A lower bound from overlapping impurity models for a C₁₄H₁₄ non-Kekulé diradical with one hexagon in the Hubbard model

The molecule is C₁₄H₁₄, with the SMILES [CH2]C=C(C=C)c1ccc(C=C)c([CH2])c1. Its 14 carbons, numbered in that order, have one π orbital each, and the 14 bonds are 1–2–3–4–5, 6–7–8–9–10–11, 12–13, 3–6, 6–14, 9–12 and 12–14. The Hamiltonian is H = −t Σ hᵢⱼ + U Σ nᵢ↑nᵢ↓, where hᵢⱼ = Σσ (c†ᵢσ cⱼσ + h.c.) hops along a bond. Here t = 1 and U = 1.5, so energies are in units of t.

We bound E₀, the lowest energy of this finite lattice model with 14 π electrons, by writing H as small impurity models plus free electrons.

Bounds are rounded outwards (lower ones down, upper ones up, after a tiny safety margin that can shift even round values). Gaps and their percentages come from the printed numbers.

The Hückel levels are ±2.327, ±1.934, ±1.325, ±1.231, ±1, ±0.759 and 0 (twice), so 14 free electrons leave an open shell, with two in the two orbitals at 0. The best determinant found, with Sᶻ = 1, gives −12.216 and a matrix-product state of bond dimension 320 gives E₀ ≤ −12.726. The difference, 0.510, serves as the correlation energy.

Let P be the spin-summed density matrix of free electrons at a temperature τ. For τ = 0.3, the best of seven tried for single atoms, the chemical potential is 0.00 and the occupations, each rounded from its full value, are over 1.99 (×2), 1.98, 1.97, 1.93, 1.85, 1.00 (×2), 0.15, 0.07, 0.03, 0.02 and under 0.01 (×2). In P, atom i is tied to just one other orbital, its bath fᵢ ∝ Σ Pᵢⱼcⱼ over j ≠ i. Since 1.5n↑n↓ = 0.75(n − 1)² + 0.75(n − 1), we take from H, for each atom, the two-orbital piece 0.75(nᵢ − 1)² − vΣσ(c†ᵢσfᵢσ + h.c.), with fᵢ normalized. What remains has no interaction, and the lowest energies of all the parts add up to a lower bound, although the fᵢ overlap. A piece's lowest energy is 0.375 − √(0.140625 + 4v²). Below, fᵢ is row i of 100P, rounded and without its smallest entries, for the first of the equivalent atoms; v is tuned; and the slack is the piece's mean in the symmetry-averaged trial state less its bound.

atoms | fᵢ ∝ | v | energy ≥ | slack
1, 5 | 78c₂ − 15c₄ − 12c₆ + 4c₈ + 3c₁₂ | 0.27 | −0.2825 | 0.077
2, 4 | 78c₁ + 51c₃ − 15c₅ − 10c₁₄ − 8c₇ + 4c₉ + 3c₁₃ | 0.7 | −1.0744 | 0.027
3 | 51c₂ + 51c₄ + 45c₆ − 8c₈ − 6c₁₂ + 4c₁₀ | 0.31 | −0.3496 | 0.120
6 | 59c₁₄ + 54c₇ + 45c₃ − 18c₉ − 12c₁ − 12c₅ − 11c₁₃ + 8c₁₁ | 0.52 | −0.7306 | 0.036
7 | 67c₈ + 54c₆ − 18c₁₂ − 10c₁₀ − 8c₂ − 8c₄ | 0.34 | −0.4016 | 0.080
8 | 67c₇ + 57c₉ − 23c₁₄ − 18c₁₁ − 8c₃ − 7c₁₃ + 4c₁ + 4c₅ | 0.51 | −0.7118 | 0.027
9 | 57c₈ + 49c₁₀ + 45c₁₂ − 18c₆ + 4c₂ + 4c₄ | 0.35 | −0.4192 | 0.093
10 | 79c₁₁ + 49c₉ − 12c₁₃ − 10c₇ + 4c₃ − 4c₁₄ | 0.54 | −0.7683 | 0.025
11 | 79c₁₀ − 18c₈ − 12c₁₂ + 8c₆ | 0.25 | −0.2501 | 0.057
12 | 64c₁₃ + 54c₁₄ + 45c₉ − 18c₇ − 12c₁₁ − 6c₃ + 3c₁ + 3c₅ | 0.82 | −1.3074 | 0.034
13 | 64c₁₂ − 12c₁₀ − 11c₆ − 7c₈ + 3c₂ + 3c₄ | 0.2 | −0.1733 | 0.105
14 | 59c₆ + 54c₁₂ − 23c₈ − 10c₂ − 10c₄ − 4c₁₀ | 0.27 | −0.2825 | 0.096

The 14 pieces add up to at least −8.1082. H's one-body matrix less theirs has eigenvalues e = ±1.328, ±0.908, ±0.364, ±0.221, ±0.006, ±0.002 and 0 (twice), and the remainder is Σ e(n − 1) over those orbitals. With 14 electrons Σ e(n − 1) is at least −5.659, so E₀ ≥ −5.659 − 8.1082 = −13.7672. The 14 pieces' slacks add up to 0.881, which is 85% of the 1.0412 between this and the upper bound.

With P unrounded, τ sets how far the baths reach. A piece can also be a bond with its baths (orthogonalized to it and each other), any one-body terms and tuned shares of U. Each bound is found and verified in about 0.2 s for atoms and 1.1 s for bonds, and gaps are shares of the correlation energy.

τ | neighbours' share of Σ Pᵢⱼ², i ≠ j | E₀ ≥ from 14 atoms | gap | E₀ ≥ from 14 bonds | gap
0.1 | 92% | −13.797 | 210% | −13.201 | 93%
0.2 | 92% | −13.784 | 207% | −13.188 | 91%
0.3 | 94% | −13.764 | 204% | −13.158 | 85%
0.5 | 96% | −13.791 | 209% | −13.117 | 77%
0.7 | 98% | −13.895 | 229% | −13.114 | 76%
1 | 99% | −14.052 | 260% | −13.156 | 84%
2 | 99.9% | −14.248 | 298% | −13.255 | 104%

Without baths, the bounds and gaps are −17.151 (868%) for atoms, −15.610 (565%) for bonds, −14.276 (304%) for triples and −13.605 (172%) for connected sets of four. At best, −13.114 ≤ E₀ ≤ −12.726. At other U, the best of those temperatures give:

U | best determinant | E₀ ≤ | τ | E₀ ≥ from atoms | gap | τ | E₀ ≥ from bonds | gap
0.5 | −15.481 | −15.539 | 0.1 | −15.929 | 672% | 0.3 | −15.676 | 236%
1 | −13.831 | −14.066 | 0.2 | −14.795 | 310% | 0.5 | −14.340 | 117%
2 | −10.681 | −11.519 | 0.5 | −12.832 | 157% | 0.7 | −11.993 | 57%
4 | −6.480 | −7.910 | 1 | −9.880 | 138% | 1 | −8.564 | 46%
8 | −3.431 | −4.509 | 2 | −6.328 | 169% | 2 | −5.042 | 49%